Order of two Bloch levels at X in an orthorhombic lattice with space group Pbcn

A particle in the infinite continuum has H = −∇² + V, with

V = −2 C₁ − 1.5 C₂ + 2.5 C₃
C₁ = cos x cos y
C₂ = sin 2y sin z
C₃ = sin x sin 2y cos z

The coordinates are the phases bᵢ·r of the cell's reciprocal basis, so ∇² = ∂x² + 1.5∂y² + 2∂z², with energies in units of ħ²b₁²/2m. Reciprocal vectors G = (h, j, l) have integer entries, and |G|² = h² + 1.5j² + 2l².

At Bloch vector k = (1/2, 0, 0), sector A is even under (x, y, z) → (x, −y, z + π), and odd under (−x, y, −z + π). Sector B is even under (−x + π, y + π, z), and odd under (x, −y, z + π). Bound their lowest levels, E_A and E_B, and Δ = E_B − E_A.

Bounds are rounded outwards (lower ones down, upper ones up), and each term in a sum's upper bound is rounded up. Percentages, and bounds on Δ for this V, come from the printed numbers.

Term by term V ≥ −(2×1 + 1.5×1 + 2.5×1) = −6, and subdividing the cell proves V ≥ v = −3.39.

Sector A has symmetrized waves of kinetic energy 0.25, 1.75, 2.25, …, of which seven are needed.

function | kinetic energy t | mean square
f₁ = sin(x/2) | 0.25 | 1/2
f₂ = sin(x/2) cos y | 1.75 | 1/4
f₃ = sin(3x/2) cos y | 3.75 | 1/4
f₄ = cos(x/2 + z) sin 2y | 8.25 | 1/4
f₅ = cos(x/2 − z) sin 2y | 8.25 | 1/4
f₆ = cos(3x/2 + z) sin 2y | 10.25 | 1/4
f₇ = cos(3x/2 − z) sin 2y | 10.25 | 1/4

C₁f₁ = −(1/2) f₂ + (1/2) f₃
C₂f₁ = −(1/2) f₄ + (1/2) f₅
C₃f₁ = (1/4) f₄ + (1/4) f₅ − (1/4) f₆ − (1/4) f₇
Vf₁ = f₂ − f₃ + 1.375 f₄ − 0.125 f₅ − 0.625 f₆ − 0.625 f₇

So f₁ has energy θ = 0.25, and squared couplings (after normalization) w₂ = 1²/2 = 0.5, w₃ = 1²/2 = 0.5, w₄ = 1.375²/2 = 0.9453125, w₅ = 0.125²/2 = 0.0078125, w₆ = 0.625²/2 = 0.1953125 and w₇ = 0.625²/2 = 0.1953125. W = V − v is nonnegative with mean 3.39 in f₁, so Cauchy–Schwarz gives W ≥ |Wf₁⟩⟨Wf₁|/⟨f₁, Wf₁⟩ (Aronszajn). This rank-one term lifts the lowest level of −∇² + v from −3.14 to at least E, for any E between that and the next level, −1.64, at which Σ w/(t + v − E) ≤ 3.39²/(E + 3.14) − 3.39. At E = −1.76 the left side is 0.5/0.12 + 0.5/2.12 + 0.953125/6.62 + 0.390625/8.62 ≤ 4.167 + 0.236 + 0.144 + 0.046 = 4.593 and the right is at least 4.937, so E_A ≥ −1.76. V averages 0 in f₂, so f₁ + u f₂ has energy (0.25 + u + 0.875 u²)/(1 + 0.5 u²), and u = −0.56 gives E_A ≤ −0.03.

Sector B starts at t = 1.75, 2.25, 2.25, …, of which eleven are needed.

function | t | mean square
g₁ = cos(x/2) sin y − sin(x/2) sin y | 1.75 | 1/2
g₂ = cos(x/2 + z) cos y − sin(x/2 − z) cos y | 3.75 | 1/2
g₃ = sin(x/2 + z) cos y − cos(x/2 − z) cos y | 3.75 | 1/2
g₄ = cos(3x/2 + z) cos y + sin(3x/2 − z) cos y | 5.75 | 1/2
g₅ = sin(3x/2 + z) cos y + cos(3x/2 − z) cos y | 5.75 | 1/2
g₆ = cos(x/2) sin 2y + sin(x/2) sin 2y | 6.25 | 1/2
g₇ = cos(3x/2) sin 2y − sin(3x/2) sin 2y | 8.25 | 1/2
g₈ = cos(x/2 + z) cos 3y − sin(x/2 − z) cos 3y | 15.75 | 1/2
g₉ = sin(x/2 + z) cos 3y − cos(x/2 − z) cos 3y | 15.75 | 1/2
g₁₀ = cos(3x/2 + z) cos 3y + sin(3x/2 − z) cos 3y | 17.75 | 1/2
g₁₁ = sin(3x/2 + z) cos 3y + cos(3x/2 − z) cos 3y | 17.75 | 1/2

C₁g₁ = (1/4) g₆ + (1/4) g₇
C₂g₁ = (1/4) g₂ + (1/4) g₃ − (1/4) g₈ − (1/4) g₉
C₃g₁ = −(1/8) g₂ + (1/8) g₃ + (1/8) g₄ + (1/8) g₅ + (1/8) g₈ − (1/8) g₉ − (1/8) g₁₀ − (1/8) g₁₁
Vg₁ = −0.6875 g₂ − 0.0625 g₃ + 0.3125 g₄ + 0.3125 g₅ − 0.5 g₆ − 0.5 g₇ + 0.6875 g₈ + 0.0625 g₉ − 0.3125 g₁₀ − 0.3125 g₁₁

Here θ = 1.75, and w₂ = 0.6875² = 121/256, w₃ = 0.0625² = 1/256, w₄ = 0.3125² = 25/256, w₅ = 0.3125² = 25/256, w₆ = 0.5² = 0.25, w₇ = 0.5² = 0.25, w₈ = 0.6875² = 121/256, w₉ = 0.0625² = 1/256, w₁₀ = 0.3125² = 25/256 and w₁₁ = 0.3125² = 25/256. Now W has mean 3.39, and E = −1.15 lies between −1.64 and −1.14. The sum is 0.4765625/1.51 + 0.1953125/3.51 + 0.25/4.01 + 0.25/6.01 + 0.4765625/13.51 + 0.1953125/15.51 ≤ 0.316 + 0.056 + 0.063 + 0.042 + 0.036 + 0.013 = 0.526, against 3.39²/0.49 − 3.39 ≥ 20.063, so E_B ≥ −1.15. V averages 0 in g₂, so g₁ + u g₂ has energy (1.75 − 1.375 u + 3.75 u²)/(1 + u²), and u = 0.31 gives E_B ≤ 1.54.

So far −1.12 ≤ Δ ≤ 3.3, which leaves the order open. Now let P project on a sector's n functions of least kinetic energy, listed above or not. Ritz's upper bound ignores the rest. Schur's lower bound keeps the couplings to them, but lowers V to −3.39 among them. Aronszajn's lowers W = V + 3.39 ≥ 0 to WP(PWP)⁻¹PW, and also bounds the second level, which Temple's inequality needs.

sector | n | Ritz (upper) | Schur | Aronszajn | Temple | (upper − best lower)/splitting | time
A | 1 | 0.25 | −1.93 | −1.76 | no bound | 130% | 5 ms
A | 3 | −0.06 | −0.73 | −0.63 | −7.43 | 37% | 4 ms
A | 8 | −0.18 | −0.43 | −0.40 | −1.29 | 14% | 5 ms
A | 20 | −0.296 | −0.355 | −0.351 | −0.636 | 3.6% | 7 ms
A | 45 | −0.3340 | −0.3394 | −0.3391 | −0.3928 | 0.33% | 12 ms
A | 101 | −0.33824 | −0.33844 | −0.33844 | −0.34236 | 0.013% | 33 ms
A | 230 | −0.33841735 | −0.33841800 | −0.33841800 | −0.33844136 | 4.2×10⁻⁵% | 0.1 s
B | 1 | 1.75 | −1.15 | −1.15 | no bound | 187% | 4 ms
B | 3 | 1.75 | −0.17 | 0.10 | no bound | 107% | 4 ms
B | 8 | 1.44 | 0.76 | 0.97 | no bound | 30% | 4 ms
B | 21 | 1.269 | 1.190 | 1.195 | −1.615 | 4.8% | 6 ms
B | 48 | 1.2134 | 1.2088 | 1.2090 | 0.9668 | 0.28% | 11 ms
B | 108 | 1.20968 | 1.20947 | 1.20948 | 1.19173 | 0.013% | 30 ms
B | 243 | 1.2094963 | 1.2094949 | 1.2094949 | 1.2092931 | 9.0×10⁻⁵% | 0.1 s

Hence 1.54791225 ≤ Δ ≤ 1.54791430, and A is lower. Among all the levels at this k (uncertified), E_A is shared by bands 1 and 2 and E_B is shared by bands 5 and 6.

First-order perturbation theory gives Δ = 1.5. Second order gives 0.25 − 0.5/1.5 − 0.5/3.5 − 0.953125/8 − 0.390625/10 ≈ −0.3844 for A, which is provably too low, by about 3.0% of |Δ|. For B it gives 1.75 − 0.4765625/2 − 0.1953125/4 − 0.25/4.5 − 0.25/6.5 − 0.4765625/14 − 0.1953125/16 ≈ 1.3226, which is provably too high, by about 7.3% of |Δ|.

By Hellmann–Feynman, ⟨C⟩ is a level's slope in that term's amplitude. Every term has mean 0 in f₁ and g₁. The means in the converged states are uncertified, and the last column is proved.

term | mean in state A | in state B | Δ without the term
C₁ | 0.40 | 0.25 | [1.34, 1.35]
C₂ | 0.10 | 0.29 | [1.71, 1.72]
C₃ | −0.06 | −0.10 | [1.59, 1.60]